Certified correlations of the spin-1 Heisenberg comb with two-spin teeth

Each cell n ∈ ℤ has spins aₙ, bₙ and cₙ of length 1 (ħ = 1), and

H = Σₙ [aₙ·aₙ₊₁ + 0.25 aₙ·bₙ + 1.5 bₙ·cₙ].

Bound the mean of O = (cₙ·aₙ₊₁)², averaged over n, in every ground state, and then other correlations.

Bounds are rounded outwards (lower ones down, upper ones up). Widths come from the printed bounds.

The spectrum of O runs from 1 to 4. A matrix-product state of bond dimension χ = 48 has energy at most U = −4.434 per cell. A ground state of H is a trial state for H + tΣₙO, so if that operator's energy is at least L(t), then t⟨O⟩ ≥ L(t) − U.

For t = −1, that operator is the sum of the translates of

K = a₁·a₂ + 0.25 a₁·b₁ + 1.5 b₁·c₁ − (c₁·a₂)².

For total spin 0, with a₁ + b₁ of length 0, 1 or 2, the matrix is [[−9/2, 5√3/3, 0], [5√3/3, −5/2, 5√15/12], [0, 5√15/12, −9/2]]. The lowest sectors of K begin at −(14 + √191)/4 ≈ −6.9551 for total spin 0, −6.159 for 1 and −4.600 for 2. So ⟨O⟩ ≤ (−6.956 + 4.434)/(−1) ≤ 2.522.

Averaged over translations, any state's density matrix on the consecutive sites a₁, b₁, c₁, a₂, b₂, c₂, a₃ (written a₁…a₃) has equal marginals on its first and last four spins. Minimizing the energy over all such matrices, at round values of t picked with hindsight from the optimization below, gives:

t | L(t) | ⟨O⟩
−1 | −6.373 | ≤ 1.939
−0.5 | −5.345 | ≤ 1.822
−0.2 | −4.8385 | ≤ 2.023
0.5 | −3.864 | ≥ 1.140
1 | −3.259 | ≥ 1.175
2 | −2.146 | ≥ 1.144

With t optimized for each side, and shown rounded, the interval closes as follows. Each row rests on separate certificates, which are not printed. Widths are fractions of the operator's spectral range.

best cluster tried of each length, by L(0) | L(0) | best t (lower, upper) | ⟨O⟩ | width | time
a₁…a₂ | −5.035 | 36, −1.027 | 1 to 2.521 | 51% | 0.2 s
a₁…b₂ | −5.025 | 10.1, −1.145 | 1.006 to 2.300 | 43% | 0.1 s
a₁…c₂ | −5.025 | 9.6, −1.187 | 1.008 to 2.284 | 43% | 0.3 s
a₁…a₃ | −4.536 | 0.936, −0.515 | 1.175 to 1.821 | 22% | 2 s

Without any U, a₁…a₃ allows 1 to 4; with U = −2.74999 (χ = 1), 1 to 3.236; with U = −3.631 (χ = 2), 1 to 2.686; with U = −4.146 (χ = 4), 1.023 to 2.222; with U = −4.394 (χ = 8), 1.138 to 1.893.

The same method bounds other means. The last two columns, from the density matrix that gives L(0) and from the trial state, are uncertified.

operator | spectral range | proved on a₁…a₃ | width | at L(0) | trial state
aₙ·aₙ₊₁ | 3 | −1.501 to −1.375 | 4.2% | −1.489 | −1.388
aₙ·bₙ | 3 | −0.772 to 0.194 | 32% | −0.291 | −0.265
bₙ·cₙ | 3 | −2 to −1.869 | 4.4% | −1.983 | −1.986
(aₙ·bₙ)² | 3 | 1.197 to 1.874 | 23% | 1.490 | 1.475
(bₙ·cₙ)² | 3 | 3.611 to 4 | 13% | 3.949 | 3.959
cₙ·aₙ₊₁ | 3 | −0.700 to 0.243 | 31% | −0.230 | −0.205
(cₙ·aₙ₊₁)² | 3 | 1.175 to 1.821 | 22% | 1.454 | 1.439
aₙ·cₙ | 3 | −0.201 to 0.668 | 29% | 0.276 | 0.253
bₙ·aₙ₊₁ | 3 | −0.258 to 0.626 | 29% | 0.224 | 0.199

These averages over n have consequences. The spins aₙ and aₙ₊₁ are entangled for at least some n, as −1.375 < −1, the limit for separable states. The spins bₙ and cₙ are entangled for at least some n, as −1.869 < −1. The signs of ⟨aₙ·bₙ⟩, ⟨cₙ·aₙ₊₁⟩, ⟨aₙ·cₙ⟩ and ⟨bₙ·aₙ₊₁⟩ stay open.